Lowest energy at 8 flux quanta per cell in a hexagonal lattice with plane group p3

A spinless charge in the infinite plane has H = (−i∇ − A)² + V, with

V = −0.05 C₁ − 0.05 C₂ − 0.05 C₃
C₁ = cos x + cos y + cos(x − y)
C₂ = sin x − sin y − sin(x − y)
C₃ = sin(3x − y) − sin(2x − 3y) − sin(x + 2y)

The coordinates are the phases bᵢ·r of the cell's reciprocal basis, so ∇² = ∂x² + ∂x∂y + ∂y², with energies in units of ħ²b₁²/2m. Reciprocal vectors G = (h, j) have integer entries, and |G|² = h² + hj + j². Lengths are in units of 1/b₁. The field B = curl A is uniform, and B times the cell's area is 2π × 8. Bound the bottom E₀ of the spectrum.

Bounds are rounded outwards (lower ones down, upper ones up) unless marked ≈, and the factors exp(−X/2) and √(1 − exp(−X)) below are rounded up. Percentages come from the printed numbers.

The cell's area is 4π²/√0.75, so B ≈ 1.10265779, and without V the Landau levels are (2n + 1)B. Term by term V ≥ −(0.05×3 + 0.05×3 + 0.05×3) = −0.45, and subdividing the cell proves V ≥ v = −0.217. Hence E₀ ≥ B + v ≥ 0.885. By the diamagnetic inequality, E₀ is also at least its value with no field, which plane waves put above −0.008. To mix the two, let K = (−i∇ − A)² ≥ B and write H = 0.9K + (0.1K + V). The bracket is at least the bottom of −0.1∇² + V, which plane waves put above −0.055. So E₀ ≥ 0.9B − 0.055 ≥ 0.937, better than either.

Let P project on the lowest Landau level. It turns a wave exp(iG·r) into exp(−X/2) times a unitary, with X = |G|²/2B. These are the waves of V and V²:

wave | G² | sum of coefficients' sizes ≤ | X | exp(−X/2) ≤
C₁ | 1 | 3 | 0.453 | 0.798
C₂ | 1 | 3 | 0.453 | 0.798
C₃ | 7 | 3 | 3.17 | 0.205
C₄ = cos(2x − y) + cos(x − 2y) + cos(x + y) | 3 | 3 | 1.36 | 0.507
C₅ = sin(2x − y) − sin(x − 2y) − sin(x + y) | 3 | 3 | 1.36 | 0.507
C₆ = cos 2x + cos 2y + cos(2x − 2y) | 4 | 3 | 1.814 | 0.404
C₇ = sin 2x − sin 2y − sin(2x − 2y) | 4 | 3 | 1.814 | 0.404
C₈ = cos(3x − y) + cos(2x − 3y) + cos(x + 2y) | 7 | 3 | 3.17 | 0.205
C₉ = cos(3x − 2y) + cos(2x + y) + cos(x − 3y) | 7 | 3 | 3.17 | 0.205
C₁₀ = sin(3x − 2y) − sin(2x + y) − sin(x − 3y) | 7 | 3 | 3.17 | 0.205
C₁₁ = cos 3x + cos 3y + cos(3x − 3y) | 9 | 3 | 4.081 | 0.130
C₁₂ = sin 3x − sin 3y − sin(3x − 3y) | 9 | 3 | 4.081 | 0.130
C₁₃ = cos(4x − 2y) + cos(2x − 4y) + cos(2x + 2y) | 12 | 3 | 5.44 | 0.066
C₁₄ = sin(4x − 2y) − sin(2x − 4y) − sin(2x + 2y) | 12 | 3 | 5.44 | 0.066
C₁₅ = cos(4x − y) + cos(3x − 4y) + cos(x + 3y) | 13 | 3 | 5.89 | 0.053
C₁₆ = sin(4x − y) − sin(3x − 4y) − sin(x + 3y) | 13 | 3 | 5.89 | 0.053
C₁₇ = cos(5x − 4y) + cos(4x + y) + cos(x − 5y) | 21 | 3 | 9.52 | 0.009
C₁₈ = cos(6x − 2y) + cos(4x − 6y) + cos(2x + 4y) | 28 | 3 | 12.7 | 0.002

So ‖PVP‖ ≤ 0.15×0.798 + 0.15×0.798 + 0.15×0.205 = 0.27015. Each wave leaks out of the level with amplitude √(1 − exp(−X)), so the squared coupling to higher levels is at most (0.15×0.604 + 0.15×0.604 + 0.15×0.979)² ≤ 0.1077. It's also at most ‖PV²P‖, and
V² = 0.01125 − 0.005 C₂ + 0.0075 C₄ + 0.0025 C₅ − 0.0025 C₆ + 0.005 C₇ − 0.0025 C₈ − 0.0025 C₉ + 0.0025 C₁₀ + 0.0025 C₁₁ + 0.0025 C₁₂ + 0.0025 C₁₃ + 0.0025 C₁₄ − 0.0025 C₁₅ + 0.0025 C₁₆ + 0.0025 C₁₇ − 0.00125 C₁₈
makes that at most 0.01125 + 0.015×0.798 + 0.0225×0.507 + 0.0075×0.507 + 0.0075×0.404 + 0.015×0.404 + 0.0075×0.205 + 0.0075×0.205 + 0.0075×0.205 + 0.0075×0.13 + 0.0075×0.13 + 0.0075×0.066 + 0.0075×0.066 + 0.0075×0.053 + 0.0075×0.053 + 0.0075×0.009 + 0.00375×0.002 ≤ 0.0560. The two blocks of H are at least B − 0.27015 ≥ 0.8325 and 3B + v ≥ 3.0909. The 2×2 matrix with that diagonal and squared coupling 0.056 gives E₀ ≥ 0.807, which is no improvement. From above, the level's Gaussian state damps each wave by exp(−X). Centred at (0, 0)π, where C₁ ≈ 3.00, C₂ ≈ 0 and C₃ ≈ 0, it gives E₀ ≤ 1.008.

The unitaries for (1, 0) and (0, 1) commute up to exp(±2πi × 1/8), so they reduce to 8×8 clock and shift matrices, times phases exp(iθ₁) and exp(iθ₂). Now let P keep N levels. At each θ, Ritz's method gives an upper bound. Any E < (2N + 1)B + v is a lower one if no eigenvalue falls below it on subtracting [PV²P − (PVP)²]/[(2N + 1)B + v − E] (Schur). The best state's energy is stationary in θ, so a grid of half-spacing δ misses it by at most ½Σ|V(G)|(|h| + |j|)²δ² ≈ 1.46δ², an allowance that the lower bounds include.

N | (2N + 1)B + v | E₀ ≥ | E₀ ≤ | width/(B − E₀) | allowance for θ | time
1 | 3.09 | 0.9984 | 1.0012 | 2.7% | 7.7×10⁻⁵ | 1.2 s
2 | 5.30 | 0.99946 | 1.00031 | 0.83% | 8.6×10⁻⁶ | 2.2 s
4 | 9.71 | 0.99974 | 0.99995 | 0.20% | 8.6×10⁻⁶ | 2.6 s
8 | 18.53 | 0.999782 | 0.999794 | 0.012% | 8.6×10⁻⁶ | 14 s
14 | 31.76 | 0.9997822 | 0.9997909 | 0.0085% | 8.6×10⁻⁶ | 26 s

So 0.9997822 ≤ E₀ ≤ 0.9997909, and the lattice lowers the energy by between 0.1028668 and 0.1028756. The lowest level's upper bound alone finds 99% of the proved 0.1028668. At other fields:

flux quanta | B | E₀ | B − E₀
0 | 0 | [−0.008, −0.007] | [0.007, 0.008]
4 | 0.5513 | [0.478, 0.479] | [0.072, 0.074]
8 | 1.10265779 | [0.9997822, 0.9997909] | [0.1028668, 0.1028756]
16 | 2.2053 | [2.074, 2.075] | [0.130, 0.132]